The curvature of the energy in N for the Bose–Hubbard model on an open chain of four sites

The bonds ⟨ij⟩ are 1–2, 2–3, 3–4. N bosons have H = −Σ t(bᵢ†bⱼ + bⱼ†bᵢ) + Σ U nᵢ(nᵢ − 1)/2. With E(N) the lowest eigenvalue, is G = E(N + 1) + E(N − 1) − 2E(N) positive?
  (a) N = 2; t = 1; U = 3 on sites 1, 4 and 1 elsewhere
  (b) N = 2; t = 1 on 2–3 and 2 elsewhere; U = 12 on sites 1, 4 and 6 elsewhere

Bounds are rounded outwards (lower ones down, upper ones up). Percentages come from the rounded numbers as printed.

(a) Take N = 1. Use the symmetric wavefunction ψ of the N positions, labelled by the sites' occupations. A hop from a site with n bosons then carries a factor n. No off-diagonal element is positive, so by Perron–Frobenius some ground state is nonnegative and has every symmetry. Up to the site permutation (1 4)(2 3), the amplitudes (with their weights) are ψ₁ on 1000 (2), ψ₂ on 0100 (2). The weight w counts the configurations that share an amplitude, times N!/Π nᵢ!. H is symmetric for the squared norm Σ wψ², and ⟨H⟩ = Σ wψ(Hψ)/Σ wψ². On the amplitudes, H acts as
  (Hψ)₁ = −ψ₂
  (Hψ)₂ = −ψ₁ − ψ₂
For any positive ψ, the lowest level is a weighted average of the entry-by-entry ratios Hψ/ψ, as the overlap of ψ with that nonnegative ground state shows. So the least ratio is a lower bound (Barta), while ⟨H⟩ is an upper bound. ψ = (13, 21) gives Hψ = (−21, −34), with ratios of about −1.62, −1.62. The least gives E(1) ≥ −34/21 ≥ −1.6191, and ⟨H⟩ = (−546 − 1428)/(338 + 882) = −987/610 ≤ −1.6180.

Take N = 2. The amplitudes (with their weights) are ψ₁ on 2000 (2), ψ₂ on 1100 (4), ψ₃ on 1010 (4), ψ₄ on 1001 (2), ψ₅ on 0200 (2), ψ₆ on 0110 (2). Now
  (Hψ)₁ = 3ψ₁ − 2ψ₂
  (Hψ)₂ = −ψ₁ − ψ₃ − ψ₅
  (Hψ)₃ = −ψ₂ − ψ₄ − ψ₆
  (Hψ)₄ = −2ψ₃
  (Hψ)₅ = −2ψ₂ + ψ₅ − 2ψ₆
  (Hψ)₆ = −2ψ₃ − 2ψ₅
ψ = (2, 5, 6, 4, 7, 9) gives Hψ = (−4, −15, −18, −12, −21, −26), with ratios of about −2, −3, −3, −3, −3, −2.89. The least gives E(2) ≥ −3, and ⟨H⟩ = (−16 − 300 − 432 − 96 − 294 − 468)/(8 + 100 + 144 + 32 + 98 + 162) = −803/272 ≤ −2.9522.

Take N = 3. The amplitudes (with their weights) are ψ₁ on 3000 (2), ψ₂ on 2100 (6), ψ₃ on 2010 (6), ψ₄ on 2001 (6), ψ₅ on 1200 (6), ψ₆ on 1110 (12), ψ₇ on 1101 (12), ψ₈ on 1020 (6), ψ₉ on 0300 (2), ψ₁₀ on 0210 (6). Now
  (Hψ)₁ = 9ψ₁ − 3ψ₂
  (Hψ)₂ = −ψ₁ + 3ψ₂ − ψ₃ − 2ψ₅
  (Hψ)₃ = −ψ₂ + 3ψ₃ − ψ₄ − 2ψ₆
  (Hψ)₄ = −ψ₃ + 3ψ₄ − 2ψ₇
  (Hψ)₅ = −2ψ₂ + ψ₅ − 2ψ₆ − ψ₉
  (Hψ)₆ = −ψ₃ − ψ₅ − ψ₇ − ψ₈ − ψ₁₀
  (Hψ)₇ = −ψ₄ − ψ₆ − ψ₇ − ψ₈
  (Hψ)₈ = −2ψ₆ − 2ψ₇ + ψ₈ − ψ₁₀
  (Hψ)₉ = −3ψ₅ + 3ψ₉ − 3ψ₁₀
  (Hψ)₁₀ = −2ψ₆ − ψ₈ − ψ₉ − ψ₁₀
ψ = (2, 5, 7, 5, 13, 19, 14, 18, 16, 24) gives Hψ = (3, −20, −27, −20, −51, −76, −56, −72, −63, −96), with ratios of about 1.5, −4, −3.86, −4, −3.92, −4, −4, −4, −3.94, −4. The least gives E(3) ≥ −4, and ⟨H⟩ = (12 − 600 − 1134 − 600 − 3978 − 17328 − 9408 − 7776 − 2016 − 13824)/(8 + 150 + 294 + 150 + 1014 + 4332 + 2352 + 1944 + 512 + 3456) ≤ −3.9862.

Hence G ≥ −4 − 1.6191 − 2·(−2.9522) = 0.2853 and G ≤ −3.9862 − 1.618 − 2·(−3) = 0.3958, a range of 36% of the uncertified numerical value 0.304. So G > 0, and at any chemical potential μ strictly between −1.3331 and −1.0478, E − μN is lower at N = 2 than at 1 or 3.

(b) Take N = 1. Up to the site permutation (1 4)(2 3), the amplitudes (with their weights) are ψ₁ on 1000 (2), ψ₂ on 0100 (2). Now
  (Hψ)₁ = −2ψ₂
  (Hψ)₂ = −2ψ₁ − ψ₂
ψ = (25, 32) gives Hψ = (−64, −82), with ratios of about −2.56, −2.56. The least gives E(1) ≥ −41/16 = −2.5625, and ⟨H⟩ = (−3200 − 5248)/(1250 + 2048) = −4224/1649 ≤ −2.5615.

Take N = 2. The amplitudes (with their weights) are ψ₁ on 2000 (2), ψ₂ on 1100 (4), ψ₃ on 1010 (4), ψ₄ on 1001 (2), ψ₅ on 0200 (2), ψ₆ on 0110 (2). Now
  (Hψ)₁ = 12ψ₁ − 4ψ₂
  (Hψ)₂ = −2ψ₁ − ψ₃ − 2ψ₅
  (Hψ)₃ = −ψ₂ − 2ψ₄ − 2ψ₆
  (Hψ)₄ = −4ψ₃
  (Hψ)₅ = −4ψ₂ + 6ψ₅ − 2ψ₆
  (Hψ)₆ = −4ψ₃ − 2ψ₅
ψ = (4, 16, 35, 32, 14, 38) gives Hψ = (−16, −71, −156, −140, −56, −168), with ratios of about −4, −4.44, −4.46, −4.375, −4, −4.42. The least gives E(2) ≥ −156/35 ≥ −4.4572, and ⟨H⟩ = (−128 − 4544 − 21840 − 8960 − 1568 − 12768)/(32 + 1024 + 4900 + 2048 + 392 + 2888) ≤ −4.4140.

Take N = 3. The amplitudes (with their weights) are ψ₁ on 3000 (2), ψ₂ on 2100 (6), ψ₃ on 2010 (6), ψ₄ on 2001 (6), ψ₅ on 1200 (6), ψ₆ on 1110 (12), ψ₇ on 1101 (12), ψ₈ on 1020 (6), ψ₉ on 0300 (2), ψ₁₀ on 0210 (6). Now
  (Hψ)₁ = 36ψ₁ − 6ψ₂
  (Hψ)₂ = −2ψ₁ + 12ψ₂ − ψ₃ − 4ψ₅
  (Hψ)₃ = −ψ₂ + 12ψ₃ − 2ψ₄ − 4ψ₆
  (Hψ)₄ = −2ψ₃ + 12ψ₄ − 4ψ₇
  (Hψ)₅ = −4ψ₂ + 6ψ₅ − 2ψ₆ − 2ψ₉
  (Hψ)₆ = −2ψ₃ − ψ₅ − 2ψ₇ − ψ₈ − 2ψ₁₀
  (Hψ)₇ = −2ψ₄ − 2ψ₆ − ψ₇ − 2ψ₈
  (Hψ)₈ = −2ψ₆ − 4ψ₇ + 6ψ₈ − 2ψ₁₀
  (Hψ)₉ = −6ψ₅ + 18ψ₉ − 3ψ₁₀
  (Hψ)₁₀ = −4ψ₆ − 2ψ₈ − ψ₉ + 4ψ₁₀
ψ = (1, 3, 10, 10, 9, 35, 36, 24, 6, 22) gives Hψ = (18, −12, −43, −44, −40, −169, −174, −114, −12, −106), with ratios of about 18, −4, −4.3, −4.4, −4.44, −4.83, −4.83, −4.75, −2, −4.82. The least gives E(3) ≥ −29/6 ≥ −4.8334, and ⟨H⟩ = (36 − 216 − 2580 − 2640 − 2160 − 70980 − 75168 − 16416 − 144 − 13992)/(2 + 54 + 600 + 600 + 486 + 14700 + 15552 + 3456 + 72 + 2904) ≤ −4.7951.

Hence G ≥ −4.8334 − 2.5625 − 2·(−4.414) = 1.4321 and G ≤ −4.7951 − 2.5615 − 2·(−4.4572) = 1.5578, a range of 8.5% of the numerical value 1.471. So G > 0, and at any chemical potential μ strictly between −1.8515 and −0.4194, E − μN is lower at N = 2 than at 1 or 3.